Temple–Kato bounds from the top down for a three-term power-law potential in three dimensions

(a) A particle in three dimensions has H = −∇² + V with V = r²/20 − 1/r + 4/r² (ħ²/2m = 1). E₀ < E₁ < … are its levels with angular momentum ℓ = 1. Starting from a crude lower bound on E₂, enclose E₁ and then E₀.
(b) As in (a), with V = r²/5 − 1/r + 4/r².

Bounds are rounded outwards (lower ones down, upper ones up), and energy variances are rounded up. Gaps and percentages come from the rounded numbers as printed.

(a) Writing ψ = rYf(r), with Y a spherical harmonic, makes f a radial function in 5 dimensions, with ∇²f = f″ + 4f′/r and weight r⁴.

The isotonic potential V₀ = 49r²/1024 + 145/(64r²) has levels eₙ = (7/32)(4n + 25/4). Since
  r²(V − V₀ + 1/6) = 11r⁴/5120 + r²/6 − r + 111/64 = (16/111)(r − 111/32)² + 11r⁴/5120 + 5r²/222 ≥ 0
min–max gives E₂ ≥ 399/128 − 1/6 = 1133/384 > 29/10.

Write η for a state's mean energy and σ² for its variance. For χ = (r − 4)φ with φ = r³ e^(−3r/2), (H − 2)χ = (r³/20 − r²/5 − 17r/4 + 34 − 80/r + 56/r²)φ. Averaging over the normalized φ², ⟨rⁿ⁺¹⟩/⟨rⁿ⟩ = (n + 11)/3, so ⟨1/r⁴⟩ = 9/560, ⟨1/r³⟩ = 3/80, ⟨1/r²⟩ = 1/10, ⟨1/r⟩ = 3/10, ⟨r⟩ = 11/3, ⟨r²⟩ = 44/3, ⟨r³⟩ = 572/9, ⟨r⁴⟩ = 8008/27, ⟨r⁵⟩ = 40040/27 and ⟨r⁶⟩ = 640640/81. Then
  ‖χ‖² = ⟨r² − 8r + 16⟩ = 44/3 − 88/3 + 16 = 4/3
  (χ, (H − 2)χ) = ⟨r⁴/20 − 2r³/5 − 69r²/20 + 51r − 216 + 376/r − 224/r²⟩ = 2002/135 − 1144/45 − 253/5 + 187 − 216 + 564/5 − 112/5 = 28/135
  ‖(H − 2)χ‖² = ⟨r⁶/400 − r⁵/50 − 77r⁴/200 + 51r³/10 − 283r²/80 − 1257r/5 + 9068/5 − 5916/r + 10208/r² − 8960/r³ + 3136/r⁴⟩ = 8008/405 − 4004/135 − 77077/675 + 4862/15 − 3113/60 − 4609/5 + 9068/5 − 8874/5 + 5104/5 − 336 + 252/5 = 3041/8100
so η₁ = 2 + (28/135)/(4/3) = 97/45 and σ₁² = (3041/8100)/(4/3) − (7/45)² < 0.258. As (H − E₁)(H − 29/10) ≥ 0, E₁ ≥ 97/45 − 0.258/(29/10 − 97/45) = 54541/30150 > 1.808.

Now E₁ ≥ 9/5 serves in Temple's inequality for the lowest level. For f = φ = r³ e^(−3r/2), (H + 9/4)f = (r²/20 + 14/r − 14/r²)φ. With the same moments,
  (f, (H + 9/4)f) = ⟨r²/20 + 14/r − 14/r²⟩ = 11/15 + 21/5 − 7/5 = 53/15
  ‖(H + 9/4)f‖² = ⟨r⁴/400 + 7r/5 − 7/5 + 196/r² − 392/r³ + 196/r⁴⟩ = 1001/1350 + 77/15 − 7/5 + 98/5 − 147/10 + 63/20 = 33817/2700
so η = −9/4 + 53/15 = 77/60 and σ² = 33817/2700 − (53/15)² = 109/2700. Thus E₀ ≥ 77/60 − (109/2700)/(9/5 − 77/60) = 1345/1116 > 1.205.

Since E₀ ≤ 77/60, also (H − 77/60)(H − E₁) ≥ 0, and χ gives Kato's E₁ ≤ 97/45 + 0.258/(97/45 − 77/60) = 86594/35325 < 2.452.

So 1.205 ≤ E₀ ≤ 1.284, a gap of 11% of the height above the bottom of the well (0.730). Numerically (uncertified) E₀ ≈ 1.2727. On the same scale the lower bound misses it by 9.3%, and the upper by 1.5%. The interval 1.808 ≤ E₁ ≤ 2.452, around the numerical 2.1902, is 70% of the numerical spacing. Note that η₁ ≈ 2.1556 lies below E₁, so it is no upper bound.

(b) The isotonic potential V₀ = 49r²/256 + 649/(256r²) has levels eₙ = (7/16)(4n + 51/8). Since
  r²(V − V₀ + 1/5) = 11r⁴/1280 + r²/5 − r + 375/256 = (64/375)(r − 375/128)² + 11r⁴/1280 + 11r²/375 ≥ 0
min–max gives E₂ ≥ 805/128 − 1/5 = 3897/640 > 6.

For χ = (r − 5/2)φ with φ = r³ e^(−2r), (H − 5)χ = (r³/5 − r²/2 − 9r + 91/2 − 143/(2r) + 35/r²)φ. Averaging over the normalized φ², ⟨rⁿ⁺¹⟩/⟨rⁿ⟩ = (n + 11)/4, so ⟨1/r⁴⟩ = 16/315, ⟨1/r³⟩ = 4/45, ⟨1/r²⟩ = 8/45, ⟨1/r⟩ = 2/5, ⟨r⟩ = 11/4, ⟨r²⟩ = 33/4, ⟨r³⟩ = 429/16, ⟨r⁴⟩ = 3003/32, ⟨r⁵⟩ = 45045/128 and ⟨r⁶⟩ = 45045/32. Then
  ‖χ‖² = ⟨r² − 5r + 25/4⟩ = 33/4 − 55/4 + 25/4 = 3/4
  (χ, (H − 5)χ) = ⟨r⁴/5 − r³ − 31r²/4 + 68r − 741/4 + 855/(4r) − 175/(2r²)⟩ = 3003/160 − 429/16 − 1023/16 + 187 − 741/4 + 171/2 − 140/9 = −413/1440
  ‖(H − 5)χ‖² = ⟨r⁶/25 − r⁵/5 − 67r⁴/20 + 136r³/5 + 69r²/10 − 1467r/2 + 13289/4 − 14273/(2r) + 33189/(4r²) − 5005/r³ + 1225/r⁴⟩ = 9009/160 − 9009/128 − 201201/640 + 7293/10 + 2277/40 − 16137/8 + 13289/4 − 14273/5 + 22126/15 − 4004/9 + 560/9 = 223/320
so η₁ = 5 + (−413/1440)/(3/4) = 4987/1080 and σ₁² = (223/320)/(3/4) − (413/1080)² < 0.783. As (H − E₁)(H − 6) ≥ 0, E₁ ≥ 4987/1080 − 0.783/(6 − 4987/1080) > 4.051.

Now E₁ ≥ 4 serves in Temple's inequality for the lowest level. For f = φ = r^(5/2) e^(−2r), (H + 4)f = (r²/5 + 17/r − 39/(4r²))φ. Averaging over the normalized φ², ⟨rⁿ⁺¹⟩/⟨rⁿ⟩ = (n + 10)/4, so ⟨1/r⁴⟩ = 16/189, ⟨1/r³⟩ = 8/63, ⟨1/r²⟩ = 2/9, ⟨1/r⟩ = 4/9, ⟨r⟩ = 5/2, ⟨r²⟩ = 55/8 and ⟨r⁴⟩ = 2145/32. Then
  (f, (H + 4)f) = ⟨r²/5 + 17/r − 39/(4r²)⟩ = 11/8 + 68/9 − 13/6 = 487/72
  ‖(H + 4)f‖² = ⟨r⁴/25 + 34r/5 − 39/10 + 289/r² − 663/(2r³) + 1521/(16r⁴)⟩ = 429/160 + 17 − 39/10 + 578/9 − 884/21 + 169/21 = 92647/2016
so η = −4 + 487/72 = 199/72 and σ² = 92647/2016 − (487/72)² < 0.206. Thus E₀ ≥ 199/72 − 0.206/(4 − 199/72) > 2.597.

Since E₀ ≤ 199/72, also (H − 199/72)(H − E₁) ≥ 0, and χ gives Kato's E₁ ≤ 4987/1080 + 0.783/(4987/1080 − 199/72) < 5.040.

So 2.597 ≤ E₀ ≤ 2.764, a gap of 12% of the height above the bottom of the well (1.42). Numerically (uncertified) E₀ ≈ 2.7202. On the same scale the lower bound misses it by 8.7%, and the upper by 3.1%. The interval 4.051 ≤ E₁ ≤ 5.040, around the numerical 4.5404, is 54% of the numerical spacing.